A gap from dropping squares of the density: 4 electrons in 3 orbitals of the acetaldehyde enolate with its H4–C1–C2–O dihedral at 115°

The acetaldehyde enolate (C₂H₃O⁻, SMILES C=C[O-], with its heavy atoms numbered from the left), turned about its C1–C2 bond so that the dihedral H4–C1–C2–O is 115° (from 180°). Bond lengths in Å: C1–C2 1.35; C2–O 1.26. We keep 4 electrons in 3 localized RHF/6-31G* orbitals, and freeze the other 20. Filled in the mean field: 1 = π(C2–O), 2 = π(C1–C2). Empty: 3 = π*(C1–C2–O).
H = Σ h_pq E_pq + ½ Σ (pq|rs) (E_pq E_rs − δ_qr E_ps), where E_pq = a†_p↑ a_q↑ + a†_p↓ a_q↓. It is defined by these rounded integrals, in millihartree, with h_pq = h_qp and (pq|rs) = (qp|rs) = (rs|pq). Any others are small, and are set to zero.
h11 = −1355, h22 = −1038, h33 = −949, h12 = −47, h13 = −27, h23 = 53
(11|11) = 609, (11|22) = 259, (11|33) = 460, (22|22) = 477, (22|33) = 362, (33|33) = 515
(12|12) = 9, (13|13) = 115, (23|23) = 58
(11|12) = −9, (11|13) = 112, (11|23) = −68, (22|12) = 1, (22|13) = −48, (22|23) = 57, (33|12) = 19, (33|13) = −26, (33|23) = −58
(12|13) = −26, (12|23) = −12, (13|23) = 3

The aim is a proved window on the lowest singlet level, with a gap that comes from an operator below H whose levels can be written down. The exact low levels and their states were computed first, by diagonalization. No proof relies on them, but they were used to pose the problem, and help to choose where to start, which bounds to try or keep and when to stop. A ket such as |2ud⟩ is the normalized, spin-adapted configuration with those occupations n1, n2, …, where u and d are single electrons that raise and lower the running spin by ½ (Condon–Shortley phases, creators in orbital order). Numbers are shown rounded, so 0.00 need not be exactly zero, and bounds are rounded outwards. Any number whose inputs aren't all shown comes from unrounded values, and a list of the lowest or largest may stop within a tie.

Setting up
E₁ ≤ E₂ ≤ … are the levels of H on the 6 singlet configurations of 4 electrons.
Measure energies from ⟨220|H|220⟩ = 2h11 + 2h22 + (11|11) + (22|22) + 4(11|22) − 2(12|12) = −2·1355 − 2·1038 + 609 + 477 + 4·259 − 2·9 = −2682. The mean field of |220⟩, F_pq = h_pq + Σ_r n_r [(pq|rr) − ½(pr|rq)], has F11 = −237, F22 = −52, F33 = 522 and F12 = −55, with the rest at most 1 in size.
The diagonal energies:
  |220⟩ at 0
  ⟨2ud|H|2ud⟩ = F33 − F22 − (22|33) + 2(23|23) = 522 + 52 − 362 + 2·58 = 328 (π(C1–C2) → π*)
  ⟨u2d|H|u2d⟩ = F33 − F11 − (11|33) + 2(13|13) = 522 + 237 − 460 + 2·115 = 529 (π(C2–O) → π*)
  |ud2⟩ at 645, |202⟩ at 808, |022⟩ at 1032

A trial state for E₁
Let ψ be the normalized lowest state in a trial space of selected configurations, with the mean μ (an upper bound), the residual r = (H − μ)ψ and the variance σ² = |r|². Select |220⟩. Then μ = 0.0 and σ² = 16600. Adding a configuration f, with residual r and Δ = H_ff − μ, should lower μ by the second-order gain √(Δ²/4 + r²) − Δ/2 ≈ r²/Δ. Each addition cancels its share of σ², but brings new residuals.
Candidates to add:
  |202⟩ (π(C1–C2)² → π*²): r = 58, Δ = 808, gain 4.1, share 20%
  |022⟩ (π(C2–O)² → π*²): r = 115, Δ = 1032, gain 13, share 80%
Add both. Then μ = −16.56 and σ² = 501. If the first level is E and the second is at least β > μ, then ⟨(H − E)(H − β)⟩ ≥ 0 gives Temple's bound E ≥ μ − σ²/(β − μ), whose last term is the loss.

Dropping every square
For any occupations ν, put ρ_pp = n_p − ν_p and, for p < q, ρ_pq = E_pq + E_qp. With a and b running over these pairs, H = c + Σ u_a ρ_a + W, where W = ½ Σ (a|b) ρ_a ρ_b and u_pq = h_pq + Σ_r [ν_r (pq|rr) − ½(pr|rq)]. Any part of W with a positive definite matrix is a sum of squares and can be dropped, as in Onsager's argument.
Take ν from |220⟩, so that u_pq = F_pq + ½ Σ_r (ν_r − 1)(pr|rq):
  u11 = −237 + ½(609 + 9 − 115) = 14.5
  u22 = −52 + ½(9 + 477 − 58) = 162
  u33 = 522 + ½(115 + 58 − 515) = 351
  u13 = 1 + ½(112 − 12 + 26) = 64
  u23 = 0 + ½(−26 + 57 + 58) = 44.5
  u12 = −60.5
There W has the mean ½ Σ (pq|pq)⟨ρ_pq²⟩ = 115 + 58 = 173, so c = −173. The matrix (a|b) is positive definite, by an exact check, so W ≥ 0. That leaves the one-electron operator −526 + Σ u_pq E_pq. Rotating the orbitals to diagonalize u turns its diagonal into −22.4, 181.6 and 368.3. The lowest fillings in this sector:
  220, one singlet: −526 − 2·22.4 + 2·181.6 = −207.6
  211, one singlet: −207.6 − 181.6 + 368.3 = −20.9
  202, one singlet: −207.6 − 2·181.56 + 2·368.3 = 165.9
So E₁ ≥ −208 and E₂ ≥ −21. With β = −21, which isn't above μ, there's no bound yet.

Keeping the Coulomb terms
For a diagonal bound, keep back C = ½κ Σ (pp|qq) ρ_pp ρ_qq − ½η Σ ρ_pp² from W, and borrow ½ε ρ_pq² for each p < q, with ε large enough that the rest is positive definite given Σ ρ_pp = 0. Since ρ_pq is at most m = 2 − |n_p + n_q − 2| in size, H is at least the diagonal B = c + Σ u_pp ρ_pp + C − Σ |u_pq| m − ½ε Σ m². Scan 21 pairs of κ and η. With β for level 2 of B, these rows have the best pair and some others:
  κ = 0 and η = 0: ε = 0, β = −197.5
  κ = 0.5 and η = 0: ε = 76.5, β = −360
  κ = 0.8 and η = 0: ε = 370, β = −1200
  κ = 1 and η = 5: ε = 4074, β = −15785
  κ = 1 and η = 10: ε = 1990.5, β = −7471
  κ = 1 and η = 20: ε = 949, β = −3345
  κ = 1 and η = 40: ε = 429, β = −1390.5
With κ = 0 and η = 0, an exact check allows ε = 0, and B is lowest in this sector for these occupations:
  220, one singlet: −173 + 0 + 0 − 217 + 0 = −390
  211, one singlet: −173 + 189 + 0 − 213.5 + 0 = −197.5
  121, one singlet: −173 + 336.5 + 0 − 233 + 0 = −69.5
So E₁ ≥ −390 and E₂ ≥ −198. With β = −198, which isn't above μ, there's no bound yet.

Giving the squares back to the lowest configurations
On |220⟩, |2ud⟩, |u2d⟩ and |202⟩, B is −390, −197.5, −69.5 and −5, whereas H_ff is 0, 328, 529 and 808. On the rest, B ≥ 122. Of three such sets of lowest configurations that were tried, this one best combines a wide gap with a small matrix.
Let i and j run over a model space, and on the span of the other configurations let H be at least a diagonal matrix with entries b_f > e. Completing the square in their amplitudes folds them into the effective Hamiltonian M_ij = H_ij − Σ_f H_if H_fj/(b_f − e) (Löwdin's partitioning). As H − e has no more negative eigenvalues than M − e, and M falls as e rises, level k is at least the lesser of e and M's k-th eigenvalue.
Fold into |220⟩, |2ud⟩, |u2d⟩ and |202⟩, with b_f = B_f and e = 105. This e is a round value near the best one, which was found numerically. The largest terms:
  |ud2⟩: couplings −4.2, −35, −36, −30; H_ff = 645, b_f − e = 18
  |022⟩: couplings 115, 37, −194, 9; H_ff = 1032, b_f − e = 146
Then:
  M11 = 0 − 115²/146 − 4.2²/18 = −92
  M22 = 328 − 35²/18 − 37²/146 = 251
  M33 = 529 − 193.7²/146 − 36²/18 = 200
  M44 = 808 − 29.7²/18 − 9²/146 = 758
  M13 = 1.4 + 115·193.7/146 − 4.24·36/18 = 145.5
M's lower triangle:
  |220⟩: −91.6
  |2ud⟩: −37, 251
  |u2d⟩: 145.5, 21, 200
  |202⟩: 44, −223, −30, 758.4
Its eigenvalues are −157, 168, 260 and 847. So E₂ ≥ 105. With β = 105, E₁ ≥ −16.56 − 501/122 = −20.7.
Keeping squares within bonds was also tried, and gives β = −129 (computed), so it isn't used.

Improving the trial state for E₁
Candidates to add:
  |2ud⟩: r = 0.069·163 − 0.11·37 = 7.2, Δ = 345, gain 0.15, share 10%
  |u2d⟩: r = 0.108·194 + 0.992·1.4 − 0.069·17 = 21.2, Δ = 546, gain 0.82, share 90%
Add |u2d⟩, the best one of these for the window. Then μ = −17.434 and σ² = 26.0. So E₁ ≥ −17.434 − 26.0/122.4 = −17.647. Instead, |2ud⟩ gives μ = −16.7204, σ² = 399.2, E₁ ≥ −20.001.

Result
So E₁ lies in [−17.647, −17.434], a window of 0.213. Diagonalization gives E₁ = −17.5197 and E₂ = 260 (computed).
Temple's loss with each β, for the states with σ² = 501 and 26.0:
  no squares kept, β = −21: no bound
  Coulomb terms, β = −198: no bound
  folding, β = 105: 4.1 and 0.21
  the exact E₂, β = 260: 1.8 and 0.094

A second case: one C–C σ bond and one C–H σ bond of the acetaldehyde enolate with its C1–C2 bond stretched to 2.30 Å

The acetaldehyde enolate (C₂H₃O⁻, SMILES C=C[O-], with its heavy atoms numbered from the left), with its C1–C2 bond stretched from 1.35 to 2.30 Å. Bond lengths in Å: C1–H5 1.08. We keep 4 electrons in 4 localized RHF/cc-pVDZ orbitals, and freeze the other 20. Filled in the mean field: 1 = σ(C1–H5), 2 = σ(C1–C2). Empty: 3 = σ*(C1–C2), 4 = σ*(C1–H5).
Now H has these integrals:
h11 = −1686, h22 = −1410, h33 = −1108, h44 = −808, h12 = −48, h13 = −29, h14 = −109, h23 = −86, h24 = −28, h34 = −102
(11|11) = 680, (11|22) = 284, (11|33) = 410, (11|44) = 629, (22|22) = 543, (22|33) = 454, (22|44) = 288, (33|33) = 526, (33|44) = 415, (44|44) = 631
(12|12) = 10, (13|13) = 32, (14|14) = 148, (23|23) = 123, (24|24) = 12, (34|34) = 29
(11|12) = −14, (11|13) = −17, (11|14) = 13, (11|23) = 92, (11|24) = 35, (11|34) = −16, (22|12) = 17, (22|13) = 26, (22|14) = 49, (22|23) = −82, (22|24) = −23, (22|34) = 23, (33|12) = 17, (33|13) = 15, (33|14) = 98, (33|23) = 38, (33|24) = −6, (44|12) = −12, (44|13) = −10, (44|14) = 1, (44|23) = 92, (44|24) = 33, (44|34) = −18
(12|13) = 15, (12|14) = 19, (12|23) = 6, (12|24) = 2, (12|34) = 11, (13|14) = 5, (13|23) = 1, (13|24) = 7, (13|34) = 25, (14|23) = 32, (14|24) = −10, (14|34) = −2, (23|24) = 17, (23|34) = −14, (24|34) = 8

The aim is a proved window on the lowest singlet level, with a gap that comes from an operator below H whose levels can be written down. Again the exact levels and states were used to pose the problem, and help to choose where to start, which bounds to try or keep and when to stop.

Setting up
E₁ ≤ E₂ ≤ … are the levels of H on the 20 singlet configurations of 4 electrons.
Measure energies from ⟨2200|H|2200⟩ = 2h11 + 2h22 + (11|11) + (22|22) + 4(11|22) − 2(12|12) = −2·1686 − 2·1410 + 680 + 543 + 4·284 − 2·10 = −3853. The mean field of |2200⟩ has F11 = −448, F22 = −309, F33 = 465, F44 = 866, F12 = −45 and F34 = −110, with the rest at most 1 in size.
The lowest diagonal energies:
  |2200⟩ at 0
  ⟨2ud0|H|2ud0⟩ = F33 − F22 − (22|33) + 2(23|23) = 465 + 309 − 454 + 2·123 = 566 (σ(C1–C2) → σ*(C1–C2))
  ⟨u2d0|H|u2d0⟩ = F33 − F11 − (11|33) + 2(13|13) = 465 + 448 − 410 + 2·32 = 567 (σ(C1–H5) → σ*(C1–C2))
  ⟨2u0d|H|2u0d⟩ = F44 − F22 − (22|44) + 2(24|24) = 866 + 309 − 288 + 2·12 = 911 (σ(C1–C2) → σ*(C1–H5))

A trial state for E₁
Select |2200⟩. Then μ = 0.0 and σ² = 42400.
Candidates to add:
  |2020⟩ (σ(C1–C2)² → σ*(C1–C2)²): r = 123, Δ = 1047, gain 14, share 36%
  |uudd⟩: r = 43, Δ = 1439.5, gain 1.3, share 4%
  |udud⟩: r = −39, Δ = 1202.5, gain 1.3, share 4%
  |0202⟩ (σ(C1–H5)² → σ*(C1–H5)²): r = 148, Δ = 1719, gain 13, share 52%
Add |2020⟩ and |0202⟩, the best two of these for μ. Then μ = −26.6 and σ² = 7290.

Dropping every square
Take ν from |2200⟩, so that u_pq = F_pq + ½ Σ_r (ν_r − 1)(pr|rq):
  u11 = −448 + ½(680 + 10 − 32 − 148) = −193
  u22 = −309 + ½(10 + 543 − 123 − 12) = −100
  u33 = 465 + ½(32 + 123 − 526 − 29) = 265
  u44 = 866 + ½(148 + 12 − 29 − 631) = 616
  u23 = 1 + ½(15 − 82 − 38 − 8) = −55.5
  u12 = −39, u13 = −12, u14 = −5.5, u24 = −11.5, u34 = −90
There W has the mean ½ Σ (pq|pq)⟨ρ_pq²⟩ = 32 + 148 + 123 + 12 = 315, so c = −315. The matrix (a|b) is positive definite, by an exact check, so W ≥ 0. That leaves the one-electron operator 271 + Σ u_pq E_pq. Rotating the orbitals to diagonalize u turns its diagonal into −209.5, −92.7, 252.5 and 637.7. The lowest fillings in this sector:
  2200, one singlet: 271 − 2·209.5 − 2·92.7 = −333.4
  2110, one singlet: −333.4 + 92.7 + 252.5 = 11.8
  1210, one singlet: −333.44 + 209.5 + 252.47 = 128.5
So E₁ ≥ −334 and E₂ ≥ 11. With β = 11, E₁ ≥ −26.6 − 7290/37.6 = −221.

Keeping squares within bonds
To keep more, split the orbitals into pieces, and keep back from W some squares within single pieces. Borrow ½ε ρ_pq² for each pair across pieces, with ε the least whole number that makes the rest positive definite given Σ ρ_pp = 0. For such a pair u ρ_pq − ½ε ρ_pq² ≥ −(|u| + ε) m, where m can be n_p + n_q, 2 or 4 − n_p − n_q, and we take these for ν_p + ν_q below, at and above 2. What remains is a sum of independent pieces, whose levels add.
The pieces are (1,4) and (2,3). With nothing kept, ε = 0 and level 2 is β = −126, with the second singlet of (2,3). Each round scans a grid of multiples for each square, and a grid of changes to all of them at once. Each row is the best of one scan.
Changing these multiples of squares, with any others as they were (a negative one is borrowed):
  30ρ14²: ε = 2, β = −81
  25(ρ23 + 0.5(ρ33 − ρ22))²: ε = 3, β = −20
  −75(ρ11 + ρ44)²: ε = 0, β = −126
  15ρ14² and 15(ρ23 + 0.5(ρ33 − ρ22))²: ε = 1, β = −18
Keep 15ρ14² and 15(ρ23 + 0.5(ρ33 − ρ22))². Level 2 then has the second singlet of (2,3).
Changing these multiples of squares:
  25ρ14²: ε = 2, β = −5
  20(ρ23 + 0.5(ρ33 − ρ22))²: ε = 2, β = −6
  −10(ρ11 + ρ44)²: ε = 1, β = −18
  20ρ14², 20(ρ23 + 0.5(ρ33 − ρ22))² and 10(ρ11 + ρ44)²: ε = 3, β = 3
Keep 20ρ14², 20(ρ23 + 0.5(ρ33 − ρ22))² and 10(ρ11 + ρ44)². Level 2 then has one electron in (1,4) and three electrons in (2,3). Another round finds nothing worth keeping.
Keeping 20ρ14² + 20(ρ23 + 0.5(ρ33 − ρ22))² + 10(ρ11 + ρ44)², an exact check allows ε = 3. The pairs across pieces take c to −374 and the u_pp to −151, −58, 172 and 523. Each piece's levels, for 0, 1, 2, … electrons:
  (1,4): 342; 181, 855; singlets 39, 754, 1389 and triplet 674; 553, 1227; 1086
  (2,3): 136; 82, 354; singlets 29, 338, 583 and triplet 250; 196, 468; 364
The lowest sums that can be a singlet:
  nothing excited: −374 + 38.7 + 28.6 = −306.7
  one electron in (1,4) and three electrons in (2,3): −374 + 181 + 196.1 = 3.1
  the second singlet of (2,3): −374 + 38.73 + 338.44 = 3.2
So E₁ ≥ −307 and E₂ ≥ 3. With β = 3, E₁ ≥ −26.6 − 7290/29.6 = −273.

Keeping the Coulomb terms
Scan 21 pairs of κ and η. With β for level 2 of B, these rows have the best pair and some others:
  κ = 0 and η = 0: ε = 0, β = −224.5
  κ = 0.5 and η = 0: ε = 77.5, β = −649
  κ = 0.8 and η = 0: ε = 414.5, β = −4456
  κ = 1 and η = 5: ε = 5261, β = −62602
  κ = 1 and η = 10: ε = 2577.5, β = −30410
  κ = 1 and η = 20: ε = 1236.5, β = −14338
  κ = 1 and η = 40: ε = 566, β = −6332
With κ = 0 and η = 0, an exact check allows ε = 0, and B is lowest in this sector for these occupations:
  2200, one singlet: −315 + 0 + 0 − 169 + 0 = −484
  2110, one singlet: −315 + 365 + 0 − 274.5 + 0 = −224.5
  1210, one singlet: −315 + 458 + 0 − 237 + 0 = −94
So E₁ ≥ −484 and E₂ ≥ −225. With β = −225, which isn't above μ, there's no bound yet.

Giving the squares back to the lowest configurations
On |2200⟩, |2ud0⟩, |u2d0⟩, |2020⟩, |2u0d⟩, |ud20⟩ and |u20d⟩, B is −484, −224.5, −94, 35, 164, 165.5 and 219.5, whereas H_ff is 0, 566, 567, 1047, 911, 934 and 981. On the rest, B ≥ 295. Of six such sets of lowest configurations that were tried, this one best combines a wide gap with a small matrix.
Fold into |2200⟩, |2ud0⟩, |u2d0⟩, |2020⟩, |2u0d⟩, |ud20⟩ and |u20d⟩, with b_f = B_f and e = 260. This e is a round value near the best one, which was found numerically. The largest terms:
  |20ud⟩: couplings 24, 3, −2, −197, 183, 15, −6; H_ff = 1587, b_f − e = 163.5
  |uudd⟩: couplings 43, 32, 9.8, 55, 34, 15, 9.8; H_ff = 1439.5, b_f − e = 172
  |udud⟩: couplings −39, −51, 52, −10, 31, −150, 4.2; H_ff = 1202.5, b_f − e = 172
  |u02d⟩: couplings 0, 57, −17, 106, −1, 28, 123; H_ff = 2035, b_f − e = 689.5
  |0220⟩: couplings 32, −21, 45, 10, 0, 2.8, 35; H_ff = 1456, b_f − e = 36
  |02ud⟩: couplings 7.1, −19, 110, 0, −15, −10, 5; H_ff = 1453, b_f − e = 349.5
  |0202⟩: couplings 148, 0, −2.8, 0, −27, 0, −17; H_ff = 1719, b_f − e = 663
Then:
  M11 = 0 − 148²/663 − 32²/36 − 43²/172 − … = −85
  M22 = 566 − 148²/1133.5 − 51²/172 − 21²/36 − … = 507
  M33 = 567 − 45²/36 − 110²/349.5 − 52²/172 − … = 458
  M44 = 1047 − 197²/163.5 − 55²/172 − 106²/689.5 − … = 757
  M45 = −20 + 197·183/163.5 − 55·34/172 − 29·79/552 + … = 186
M's lower triangle:
  |2200⟩: −85
  |2ud0⟩: 0.4, 507
  |u2d0⟩: −32, 76.3, 458
  |2020⟩: 126, 158.2, −20.4, 757
  |2u0d⟩: −25, −101, 0.01, 186, 675
  |ud20⟩: −44, −31, 116, −44, −25, 782
  |u20d⟩: −29, 56, −129, −39, 39, 9, 919
Its lowest eigenvalues are −112, 273, 450, 696 and 792. So E₂ ≥ 260. With β = 260, E₁ ≥ −26.6 − 7290/287 = −52.1.

Improving the trial state for E₁
Candidates to add:
  |2ud0⟩: r = −0.113·171 + 0.990·1.4 = −18, Δ = 593, gain 0.55, share 4%
  |20ud⟩ (σ(C1–C2)² → σ*(C1–C2) σ*(C1–H5)): r = 0.990·24 + 0.113·197 = 46, Δ = 1614, gain 1.3, share 29%
  |uudd⟩ (σ(C1–H5) σ(C1–C2) → σ*(C1–C2) σ*(C1–H5)): r = 0.990·43 − 0.11·55 − 0.084·55 = 32, Δ = 1466, gain 0.70, share 14%
  |udud⟩: r = −0.990·39 + 0.113·10 + 0.084·10 = −36.6, Δ = 1229, gain 1.1, share 18%
  |ud02⟩: r = 0.990·14.1 + 0.084·64 = 19.3, Δ = 1767, gain 0.21, share 5%
  |0220⟩ (σ(C1–H5)² → σ*(C1–C2)²): r = 0.990·32 − 0.084·29 − 0.11·10 = 28, Δ = 1483, gain 0.53, share 11%
  |0022⟩ (σ(C1–H5)² σ(C1–C2)² → σ*(C1–C2)² σ*(C1–H5)²): r = −0.11·148 − 0.084·123 = −27, Δ = 2807, gain 0.26, share 10%
Add all but |2ud0⟩ and |ud02⟩, the best five of these for the window. Then μ = −30.3 and σ² = 1550. So E₁ ≥ −30.298 − 1550/290 = −35.7. Choosing by gain gives μ = −30.7, σ² = 2040, E₁ ≥ −37.8. From here, aim for a window of at most 0.5 on E₁.
The largest |r| are 20 on |2ud0⟩, 18 on |02ud⟩ and 18 on |u02d⟩. This step's goal is to bring the window on E₁ below 0.46. Of the cuts on |r| that were tried (20 and 10), take the highest that meets the goal. Add all above 10, which takes the trial space from eight to 13 configurations. Then μ = −31.605 and σ² = 114. So E₁ ≥ −31.605 − 114/292 = −31.996.

Result
So E₁ lies in [−31.996, −31.605], a window of 0.391. Diagonalization gives E₁ = −31.6863 and E₂ = 441 (computed).
Temple's loss with each β, for the states with σ² = 7290 and 114:
  no squares kept, β = 11: 190 and 2.7
  squares within bonds, β = 3: 250 and 3.3
  Coulomb terms, β = −225: no bound
  folding, β = 260: 25 and 0.39
  the exact E₂, β = 441: 16 and 0.24